A quantum dot of 24 unit cubes in four layers

Layer 1:
· · · A · ·
· · · · · ·
· · B · · ·
· · · · · ·
· · · · · ·
· · · · · ·

Layer 2:
· · · C · ·
· · · D · ·
· E F G H I
· J K L · ·
M N · · · ·
· O · · · ·

Layer 3:
· · · · · ·
· · P Q · ·
· R S T · ·
· · U V · ·
· · W · · ·
· · · · · ·

Layer 4:
· · · · · ·
· · · · · ·
· X · · · ·
· · · · · ·
· · · · · ·
· · · · · ·

Layers are stacked along z, with x to the right and y up the page. Bound the lowest eigenvalue λ of the continuum −∇² in the union of A to X, with ψ = 0 on its surface. How much does λ rise when one cube is removed?

Bounds, including those on each rise, are rounded outwards (lower ones down, upper ones up). Gaps and rises come from the printed bounds.

Enlarging the dot lowers λ, so the enclosing 6×6×4 box gives λ ≥ π²(1/36 + 1/36 + 1/16) ≥ 1.165. The ball of the same volume 24, with a radius just under 1.7895, lies lower too (Faber–Krahn), so λ ≥ π²/1.7895² ≥ 3.082. Along a wall-to-wall chord of length ℓ, the kinetic energy is at least π²/ℓ² per unit probability. Summed over the axis-parallel chords through a point, 1/ℓ² is 1/25 + 1/16 + 1/9 = 769/3600 in E; 1/16 + 1/9 + 1/9 = 41/144 in S; 1/25 + 1/16 + 1/4 = 141/400 in G; 1/25 + 1/9 + 1/4 = 361/900 in F; 1/16 + 1/9 + 1/4 = 61/144 in L; 1/9 + 1/9 + 1/4 = 17/36 in T; and no less in A, B, C, D, H, I, J, K, M, N, O, P, Q, R, U, V, W and X. So λ ≥ 769π²/3600 ≥ 2.108.

A plane section, which costs at least its own lowest level (certified separately), can replace two of the chords. Each cube then pays for its section and for the chord normal to it.

normal | sections and their lower bounds | a cheapest cube | λ ≥
x | ACDGLQTV 3.49; BFKPSUW 4.30; EJNORX 9.15; H, I, M 19.73 | G: 3.49 + π²/25 | 3.88
y | BEFGHIRSTX 3.14; JKLUV 4.69; DPQ 9.58; AC, MN 12.33; O, W 19.73 | E: 3.14 + π²/16 | 3.75
z | PQRSTUVW 3.20; CDEFGHIJKLMNO 3.28; A, B, X 19.73 | R: 3.20 + π²/9 | 4.29

The inscribed 2×2×2 box FGKLSTUV gives λ ≤ 3π²/4 ≤ 7.403. A better trial state mixes the normalized ground states of four boxes, each extended by zero: u₁ on FGKLSTUV (2×2×2, level 7.403), u₂ on DGLQTV (1×3×2, level 13.44), u₃ on EFGRST (3×1×2, level 13.44) and u₄ on PQSTUV (2×3×1, level 13.44). Where they overlap, (∫uᵢuⱼ, ∫∇uᵢ·∇uⱼ) is (0.486, 2.94) for u₁u₂, u₁u₃ and u₁u₄; (0.256, 1.20) for u₂u₃; (0.360, 2.18) for u₂u₄; (0.348, 1.63) for u₃u₄. These are rounded to the safe side, and ψ = 10u₁ + u₂ + u₃ + u₄ has ∫ψ² ≥ 134.088 and ∫|∇ψ|² ≤ 967.04, so λ ≤ 7.212.

Hersch's method gives each shared face its own number p, and adds p∫ψ² over that face to the energy on one side and −p∫ψ² on the other, which changes nothing in total. Each cube then separates into intervals with these Robin coefficients at their ends (∞ at walls), and λ is at least the lowest cube's level. The table gives each interval's two coefficients and its ground state, with rounded constants and coordinates measured within the cube, and adds up the exact levels, each rounded down.

cube | x ends: ground state | y | z | level ≥
A | (∞, ∞): sin(πx) | (∞, ∞): sin(πy) | (∞, −3.7): sinh(3.70z) | 9.86 + 9.86 − 13.66 = 6.06
B | (∞, ∞): sin(πx) | (∞, ∞): sin(πy) | (∞, −3.7): sinh(3.70z) | 9.86 + 9.86 − 13.66 = 6.06
C | (∞, ∞): sin(πx) | (−3.2, ∞): sinh(3.19(1−y)) | (3.7, ∞): sin(2.54(1−z)) | 9.86 − 10.18 + 6.45 = 6.13
D | (∞, ∞): sin(πx) | (−2.2, 3.2): sinh(2.19(1−y) + 0.84) | (∞, −0.7): sin(0.921z) | 9.86 − 4.80 + 0.84 = 5.90
E | (∞, −1.6): sinh(1.43x) | (1, ∞): sin(2.03(1−y)) | (∞, 0.8): sin(1.96z) | −2.04 + 4.11 + 3.83 = 5.90
F | (1.6, 0.2): cos(1.13x − 0.96) | (0.5, ∞): sin(1.84(1−y)) | (3.7, −0.2): sin(1.10z + 0.29) | 1.27 + 3.37 + 1.21 = 5.85
G | (−0.2, 3.7): sin(1.10(1−x) + 0.29) | (0.4, 2.2): sin(1.32(1−y) + 0.54) | (∞, 0.2): sin(1.69z) | 1.21 + 1.75 + 2.85 = 5.81
H | (−3.7, 3.7): exp(−3.7x) | (∞, ∞): sin(πy) | (∞, ∞): sin(πz) | −13.69 + 9.86 + 9.86 = 6.03
I | (−3.7, ∞): sinh(3.70(1−x)) | (∞, ∞): sin(πy) | (∞, ∞): sin(πz) | −13.66 + 9.86 + 9.86 = 6.06
J | (∞, −1.9): sinh(1.80x) | (3.2, −1): sinh(0.766y + 0.24) | (∞, ∞): sin(πz) | −3.24 − 0.59 + 9.86 = 6.03
K | (1.9, 0.3): sin(1.23x + 0.58) | (∞, −0.5): sin(1.17y) | (∞, 0.3): sin(1.74z) | 1.52 + 1.35 + 3.03 = 5.90
L | (−0.3, ∞): sin(1.35(1−x)) | (∞, −0.4): sin(1.26y) | (∞, 0): sin(πz/2) | 1.82 + 1.59 + 2.46 = 5.87
M | (∞, −3.7): sinh(3.70x) | (∞, ∞): sin(πy) | (∞, ∞): sin(πz) | −13.66 + 9.86 + 9.86 = 6.06
N | (3.7, ∞): sin(2.54(1−x)) | (3.7, −3.2): sinh(3.20y + 1.3) | (∞, ∞): sin(πz) | 6.45 − 10.24 + 9.86 = 6.07
O | (∞, ∞): sin(πx) | (∞, −3.7): sinh(3.70y) | (∞, ∞): sin(πz) | 9.86 − 13.66 + 9.86 = 6.06
P | (∞, −0.6): sin(1.05x) | (−2.3, ∞): sinh(2.25(1−y)) | (∞, ∞): sin(πz) | 1.10 − 5.06 + 9.86 = 5.90
Q | (0.6, ∞): sin(1.88(1−x)) | (−1.4, ∞): sinh(1.14(1−y)) | (0.7, ∞): sin(1.92(1−z)) | 3.53 − 1.31 + 3.68 = 5.90
R | (∞, −2): sinh(1.92x) | (∞, ∞): sin(πy) | (−0.8, 3.7): sinh(0.175(1−z) + 0.047) | −3.67 + 9.86 − 0.04 = 6.15
S | (2, 0): cos(1.08(1−x)) | (0.4, 2.3): sin(1.34(1−y) + 0.53) | (0.2, ∞): sin(1.69(1−z)) | 1.15 + 1.78 + 2.85 = 5.78
T | (0, ∞): cos(πx/2) | (0.3, 1.4): cos(1.14y − 0.26) | (−0.2, ∞): sin(1.43(1−z)) | 2.46 + 1.30 + 2.05 = 5.81
U | (∞, 0.4): sin(1.79x) | (3.7, −0.4): sin(0.916y + 0.24) | (−0.3, ∞): sin(1.35(1−z)) | 3.20 + 0.83 + 1.82 = 5.85
V | (−0.4, ∞): sin(1.26(1−x)) | (∞, −0.3): sin(1.35y) | (0, ∞): cos(πz/2) | 1.59 + 1.82 + 2.46 = 5.87
W | (∞, ∞): sin(πx) | (∞, −3.7): sinh(3.70y) | (∞, ∞): sin(πz) | 9.86 − 13.66 + 9.86 = 6.06
X | (∞, ∞): sin(πx) | (∞, ∞): sin(πy) | (−3.7, ∞): sinh(3.70(1−z)) | 9.86 + 9.86 − 13.66 = 6.06

Hence λ ≥ 5.78, set by S, which beats the planes' 4.29. Subdividing tightens this. Each row below uses the optimal p on its grid for the lower bound, and Rayleigh–Ritz with piecewise triquadratic functions for the upper one. Graded parts grow as 1:3:5 from both ends.

parts per side | numbers p | functions | lower | upper | gap/upper | time
1 | 32 | 67 | 5.86 | 6.52 | 10% | 10 ms
2 equal | 416 | 967 | 6.00 | 6.39 | 6.1% | 50 ms
4 equal | 3968 | 9871 | 6.15 | 6.35 | 3.1% | 1.3 s
4 graded | 3968 | 9871 | 6.21 | 6.34 | 2.1% | 1.4 s
6 graded | 14112 | 35927 | 6.262 | 6.325 | 1.0% | 12 s

Removing a cube can only raise λ. The same method encloses the new level, here for seven of the cubes, favouring the well-occupied ones, beside the (uncertified) probability that each held before. Rises are measured from [6.262, 6.325].

removed | probability | lower | upper | rise
F, which cuts off B | 17% | 9.38 | 9.67 | 48% to 55%
G, which cuts off HI | 13% | 8.44 | 8.77 | 33% to 41%
Q | 1.1% | 6.46 | 6.59 | 2.1% to 5.3%
S | 16% | 9.25 | 9.59 | 46% to 54%
T | 13% | 8.34 | 8.66 | 31% to 39%
U, which cuts off W | 9.7% | 8.15 | 8.46 | 28% to 36%
V | 7.5% | 7.71 | 8.03 | 21% to 29%